Exactly solvable pieces for the spin-1 Heisenberg model on the breathing pyrochlore lattice, J = (1, −3/4)

Spins 1 sit on the infinite breathing pyrochlore lattice. Its 3D cell has four sites (A1 to A4), and A2(0,0,1) is A2 shifted by (0,0,1) cells. Each cell's twelve bonds form two symmetry classes:
class 1, J₁ = 1: A1–A2, A1–A3, A1–A4, A2–A3, A2–A4, A3–A4 (making tetrahedra)
class 2, J₂ = −3/4: A1–A2(0,0,1), A1–A3(0,−1,0), A1–A4(−1,0,0), A2–A3(0,−1,−1), A2–A4(−1,0,−1), A3–A4(−1,1,0) (making tetrahedra)
H = Σ J Sᵢ·Sⱼ counts each bond once, with ħ = 1. Bound the ground-state energy per site, e.

Decimal bounds are rounded outwards (lower ones down, upper ones up). Gaps and percentages come from the printed numbers.

Let cₖ be the mean of ⟨S·S⟩ over class k. The classes have 3/2 and 3/2 bonds per site, so e = (3/2)c₁ − (9/8)c₂. An operator inequality on a small piece, averaged over its symmetry copies, constrains c₁ and c₂ in any state. Minimizing e under such constraints gives a lower bound. A piece's sites are numbered as listed, and a sum of spins shares its letter with its quantum number.

Single bonds allow −2 ≤ c₁, c₂ ≤ 1, so e ≥ −33/8, with the optimum c = (−2, 1).

Stars.
(a) On the three-arm star {A1, A2, A3, A4}, K = S₂+S₃+S₄ and T = S₁+K give S₁·K = (1/2)T(T+1) − (1/2)K(K+1) − 1, with minimum −4 at (K, T) = (3, 2) (next −3 at (2, 1), then −2 at (1, 0)). Its three bonds of class 1 give 3c₁ ≥ −4, which the last optimum's −6 violates.
By c₂ ≤ 1 and (a), e = (9/8)(−c₂) + (1/2)(3c₁) ≥ −9/8 − 2 = −25/8, now at c = (−4/3, 1).

Simplices.
(b) On the tetrahedron {A1, A2, A3, A4}, T = S₁+S₂+S₃+S₄ gives S₁·S₂ + S₁·S₃ + S₁·S₄ + S₂·S₃ + S₂·S₄ + S₃·S₄ = (1/2)T(T+1) − 4, with minimum −4 at T = 0 (next −3 at 1, then −1 at 2). Its six bonds of class 1 give 6c₁ ≥ −4, which the last optimum's −8 violates.
By c₂ ≤ 1 and (b), e = (9/8)(−c₂) + (1/4)(6c₁) ≥ −9/8 − 1 = −17/8, now at c = (−2/3, 1).

Complete multipartite pieces.
(c) On the square {A1, A2, A3, A4} (opposite corners first), K = S₁+S₂, L = S₃+S₄ and T = K+L give K·L = (1/2)T(T+1) − (1/2)L(L+1) − (1/2)K(K+1), with minimum −6 at (K, L, T) = (2, 2, 0) (next −5 at (2, 2, 1)). Its four bonds of class 1 give 4c₁ ≥ −6, which the last optimum's −8/3 satisfies.
They gain nothing, as c = (−2/3, 1) still satisfies both inequalities kept for these pieces. The other is 4c₂ ≥ −6, from equal weights on the square {A1, A2(0,0,1), A3(0,−1,0), A4(−1,0,0)} (opposite corners first).

Pieces with weighted inner bonds gain nothing, as c = (−2/3, 1) still satisfies all 46 inequalities kept for these pieces, which aren't listed here.

Trial states give upper bounds.
Put A3 and A4 down and A1 and A2 up, reversing with each step along the first or second axis. Then 4 of 6 and 0 of 6 bonds are antiparallel, so c = (−1/3, 1) and e ≤ −13/8 = −1.625.
On each antiparallel bond, with i up and j down, now apply exp(−2iθ SˣᵢSʸⱼ), and write s = sin θ, u = cos θ. These gates commute, and a partner of spin S shortens a site's mean spin by u^(2S). Summing 2S over a site's partners gives m = 4. With g = uᵐ⁻¹, a gated bond's ⟨S·S⟩ is multiplied by gᵢgⱼ + s(gᵢ + gⱼ), and any other's by u^(2S) for each partner that its ends don't share:
  c₁ = 1/3 − (2/3)u⁶ − (4/3)su³
  c₂ = u⁸
At s = 0.13, c ≈ (−0.46906, 0.93409) and e ≤ −1.7544.

Each row keeps the pieces above it, except in the last column. Gaps run from the exact fractions above to the −1.7544 of the gated state, relative to its magnitude.
pieces added | inequalities kept for these pieces (the strongest for each left side) | e ≥ | gap | e ≥ from these and single bonds
single bonds | 4 | −4.1250 | 135% | −4.1250
stars | 7 | −3.1250 | 78% | −3.1250
simplices | 2 | −2.1250 | 21% | −2.1250
complete multipartite pieces | 2 | −2.1250 | 21% | −3.3750
pieces with weighted inner bonds | 46 | −2.1250 | 21% | −2.1250
The last column also rests on:
  9c₁ ≥ −6, from weights 2 (2–3, 2–4, 3–4) and 1 (1–2, 1–3, 1–4) on the tetrahedron {A1, A2, A3, A4}
  for complete multipartite pieces, e = (9/8)(−c₂) + (3/8)(4c₁) ≥ −9/8 − 9/4 = −27/8
  for pieces with weighted inner bonds, e = (9/8)(−c₂) + (1/6)(9c₁) ≥ −9/8 − 1 = −17/8
Of the inequalities kept in all rows together, 52 aren't printed above, as no bound in the table needs them.

So −2.1250 ≤ e ≤ −1.7544. The gated state leaves slack 0.0659 in c₂ ≤ 1 and 1.1856 in (b). Multiplied by 9/8 and 1/4, that is 20% and 80% of the gap of 0.3706. With e ≤ −1.7544, single bonds and the lettered inequalities force −0.667 ≤ c₁ ≤ −0.419; c₂ ≥ 0.670.